The scattering length of the potential (4 + r²)e^(−r) in the s wave, bounded by its Born series

In the continuum in three dimensions, H = −∇² + g v(r) (ħ = 1, mass ½), with v(r) = (4 + r²)e^(−r). At zero energy and ℓ = 0 the radial function R approaches 1 − a/r. How tightly do N Born terms confine a at g = −0.113 and g = 1.5, and what changes with v multiplied by e^(−r)?

Bounds are rounded outwards (lower ones down, upper ones up), as is the limit on the eigenvalues x, but coefficients in formulas go to the nearest. Percentages, except shares of μ, come from the printed numbers.

Expand r R = Σ(−g)ⁿfₙ from the free solution f₀ = r. Later orders are bounded and solve −fₙ₊₁″ = v fₙ with fₙ₊₁(0) = 0. Then a = m₀g − m₁g² + m₂g³ − …, with mₙ = fₙ₊₁(∞).

v f₀ = (4r + r³)e^(−r)
f₁ = 32 − (32 + 22r + 6r² + r³)e^(−r)
m₀ = 32
v f₁ = (128 + 32r²)e^(−r) − (128 + 88r + 56r² + 26r³ + 6r⁴ + r⁵)e^(−2r)
f₂ = 1669/8 − (320 + 128r + 32r²)e^(−r) + (891/8 + 853r/8 + 109r²/2 + 65r³/4 + 11r⁴/4 + r⁵/4)e^(−2r)
m₁ = 1669/8 = 208.625
v f₂ = (1669/2 + 1669r²/8)e^(−r) − (1280 + 512r + 448r² + 128r³ + 32r⁴)e^(−2r) + (891/2 + 853r/2 + 2635r²/8 + 1373r³/8 + 131r⁴/2 + 69r⁵/4 + 11r⁶/4 + r⁷/4)e^(−3r)
f₃ = 3183784/2187 − (8345/4 + 1669r/2 + 1669r²/8)e^(−r) + (772 + 592r + 280r² + 64r³ + 8r⁴)e^(−2r) − (1238077/8748 + 528305r/2916 + 9317r²/72 + 112999r³/1944 + 2849r⁴/162 + 127r⁵/36 + 47r⁶/108 + r⁷/36)e^(−3r)
m₂ = 3183784/2187 ≈ 1455.777
m₃ ≈ 10251.26, m₄ ≈ 72294.01, m₅ ≈ 509962.2, m₆ ≈ 3597437

These are moments of a positive measure μ on the eigenvalues x of the Birman–Schwinger kernel K = √v (−∇²)⁻¹ √v, and a = ∫ g dμ/(1 + gx). Here Tr K = 10 and Tr K² = 207/4 = 51.75, which exceeds each x², so 0 < x < 1/0.139. For g > −0.139, Jensen's inequality for dμ shows that 32g/(1 + 1669g/256) is below a for repulsion and above it for attraction. For x dμ it gives a ≤ 32g − (1669g²/8)/(1 + 6.97796g). For (1 − 0.139x)dμ, whose mean is (m₁ − 0.139m₂)/(m₀ − 0.139m₁) ≈ 2.08989, it gives a ≥ 4.22988g/(1 + 2.08989g) + 27.7701g/(1 + 1000g/139). With m₀m₂ − m₁² = 428367725/139968, m₀m₃ − m₁m₂ ≈ 24329 and m₁m₃ − m₂² ≈ 19384, the two-point Gauss rule sharpens the first formula to (32g + 45.7568g²)/(1 + 7.94943g + 6.33354g²). Decimals are shown rounded, while these formulas, the Born sums and the bounds use unrounded ones. The tables use such rules for N moments, fixing nodes at the ends of the range as needed (Radau, Lobatto), and gaps are relative to a as found by direct integration.

At g = −0.113 the sector has no bound state, since 0.113 < 0.139:
N | Born sum | lower | upper | gap
1 | −3.616 | −19.4 | −3.6 | 95%
2 | −6.280 | −17.9 | −13.7 | 25%
3 | −8.380 | −17.41 | −16.21 | 7.2%
4 | −10.05 | −17.08 | −16.604 | 2.9%
5 | −11.38 | −16.666 | −16.61714 | 0.29%
6 | −12.45 | −16.6201 | −16.617717 | 0.014%
Direct integration (uncertified) gives −16.617728, so the four-term sum misses by 40% and the Gauss rule by 0.083%.

At g = 1.5 the series diverges, its radius being below m₀/m₁ ≈ 0.1534:
N | Born sum | lower | upper | gap
1 | 48.00 | 4.07 | 48.0 | 771%
2 | −421.4 | 4.45 | 8.20 | 66%
3 | 4492 | 5.06 | 7.07 | 35%
4 | −47410 | 5.55 | 6.65 | 19%
5 | 501600 | 5.57 | 5.756 | 3.3%
6 | −5307000 | 5.6906 | 5.748 | 1.0%
7 | 5.616×10⁷ | 5.6914 | 5.6989 | 0.13%
Direct integration (uncertified) gives 5.6973, so the upper bound has 87% of the slack at N = 4.

With v multiplied by e^(−r):
v f₀ = (4r + r³)e^(−2r)
f₁ = 7/4 − (7/4 + 17r/8 + 3r²/4 + r³/4)e^(−2r)
m₀ = 7/4 = 1.75
v f₁ = (7 + 7r²/4)e^(−2r) − (7 + 17r/2 + 19r²/4 + 25r³/8 + 3r⁴/4 + r⁵/4)e^(−4r)
f₂ = 6085/4096 − (77/32 + 7r/8 + 7r²/16)e^(−2r) + (3771/4096 + 2365r/2048 + 193r²/256 + 89r³/256 + 11r⁴/128 + r⁵/64)e^(−4r)
m₁ = 6085/4096 ≈ 1.485596
m₂ = 12329387/8957952, m₃ ≈ 1.291759
Now Tr K = 11/8 = 1.375 and Tr K² = 951/1024 ≈ 0.92871, so 0 < x < 1/1.03. For g > −1.03, 0.322498g/(1 + 0.309060g) + 1.42750g/(1 + 100g/103) ≤ a ≤ 7g/4 − (6085g²/4096)/(1 + 0.926472g). At g = −0.113 that is −0.2189464 ≤ a ≤ −0.2189377, around the integrated −0.218941191, a gap of 0.0040% instead of 7.2%. The Gauss rule (7g/4 + 0.387830g²)/(1 + 1.07053g + 0.122292g²) gives a ≤ −0.218941176. Numerically, the largest x is 1/1.062 instead of 1/0.1418, and its share of μ 88% instead of 91%.